An image state outside a metal

The image charge is 1, and its plane lies β = 1 behind the wall, so v = 0.25/(z + 1). In atomic units H = −½ d²/dz² + V on the continuum z > 0, with a hard wall at 0 and V = −v. Enclose E, the third level.

Bounds are rounded outwards (lower ones down, upper ones up), and coefficients so as to lower each tangent and raise the parabola. Gaps and percentages come from the printed numbers.

Near 0, v ≈ 0.25 − 0.25z, and far out v ≈ 0.25/z − 0.25/z². Since V ≥ −0.25/z, the Coulomb level with two nodes, n = 3, gives E ≥ −0.25²/(2·3²) = −1/288. V is convex in 1/z, so it lies above its tangent at z = 38, −0.000165 − 0.2374/z. Hence E ≥ −0.000165 − 0.2374²/(2·3²) ≥ −0.003297. V is concave in z², so it lies below the parabola −0.00309 + 0.00000007115z² that touches at z = 120. Its frequency is ω = √0.0000001423, so E ≤ −0.00309 + 5.5ω ≤ −0.001015.

Some values, each from the unrounded v:
z | z·v | V | tangent | parabola
2 | 0.167 | −0.0833 | −0.119 | −0.00309
6 | 0.214 | −0.0357 | −0.0397 | −0.00309
20 | 0.238 | −0.0119 | −0.0120 | −0.00306
30 | 0.242 | −0.00806 | −0.00808 | −0.00303
50 | 0.245 | −0.00490 | −0.00491 | −0.00291
60 | 0.246 | −0.00410 | −0.00412 | −0.00283
90 | 0.247 | −0.00275 | −0.00280 | −0.00251
200 | 0.249 | −0.00124 | −0.00135 | −2.44e-4
300 | 0.249 | −8.31e-4 | −9.56e-4 | 0.00331

Temple's E ≥ ⟨H⟩ − variance/(ρ − ⟨H⟩) needs a floor ρ under all but three levels. The tangent at z = 67, with n = 4, gives −0.000055 − 0.2428²/(2·4²) ≥ −0.001898. That is used as ρ.

Lehmann's and Ritz's bounds from z (1 + αz)exp(−αz), with a geometric sequence of α chosen afresh in each row. The moments (uncertified) are Ritz's, and the variance is that of the mixture with the highest Temple bound. Gaps are relative to the binding at the best upper bound.
functions | first α | ratio | ⟨z⟩ | ⟨v⟩ | variance | lower | upper | gap/binding | seconds, given the α
3 | 0.039 | 2 | 82.5 | 0.00384 | 6.3e-7 | −0.00351 | −0.00271 | 0.27 | 0.02
4 | 0.04 | 2 | 78.5 | 0.00437 | 3.2e-7 | −0.00315 | −0.00278 | 0.13 | 0.02
5 | 0.04 | 2 | 78.3 | 0.00439 | 1.6e-7 | −0.00297 | −0.00278 | 0.065 | 0.03
7 | 0.06 | 1.5 | 63.8 | 0.00546 | 7.3e-9 | −0.0029241 | −0.0029169 | 0.0025 | 0.03
10 | 0.04 | 1.5 | 63.3 | 0.00549 | 1.1e-9 | −0.00291824 | −0.00291754 | 2.4e-4 | 0.04
14 | 0.05 | 1.3 | 63.3 | 0.00549 | 1.0e-11 | −0.0029176317 | −0.0029176228 | 3.1e-6 | 0.06
19 | 0.03 | 1.3 | 63.3 | 0.00549 | 1.7e-13 | −0.00291762353 | −0.00291762338 | 5.1e-8 | 0.08

So −0.00291762353 ≤ E ≤ −0.00291762338. Half of the variance comes from z < 12 with three functions, and from z < 120 with 19. Relative to the binding energy, the earlier lower bounds fall short of the best upper one by 19% (Coulomb) and 13% (tangent). The state is bound by about 79.4 meV, 3.3 nm above the wall on average.

Varying β:
β | tangent | parabola | lower | upper
0.35 | −0.003409 | −0.001026 | −0.0032046 | −0.0032034
0.7 | −0.003349 | −0.00102 | −0.0030324 | −0.0030321
1 | −0.003297 | −0.001015 | −0.0029177 | −0.0029176
1.4 | −0.003232 | −0.001009 | −0.0027924 | −0.0027923
2.8 | −0.003033 | −0.000986 | −0.0024834 | −0.0024833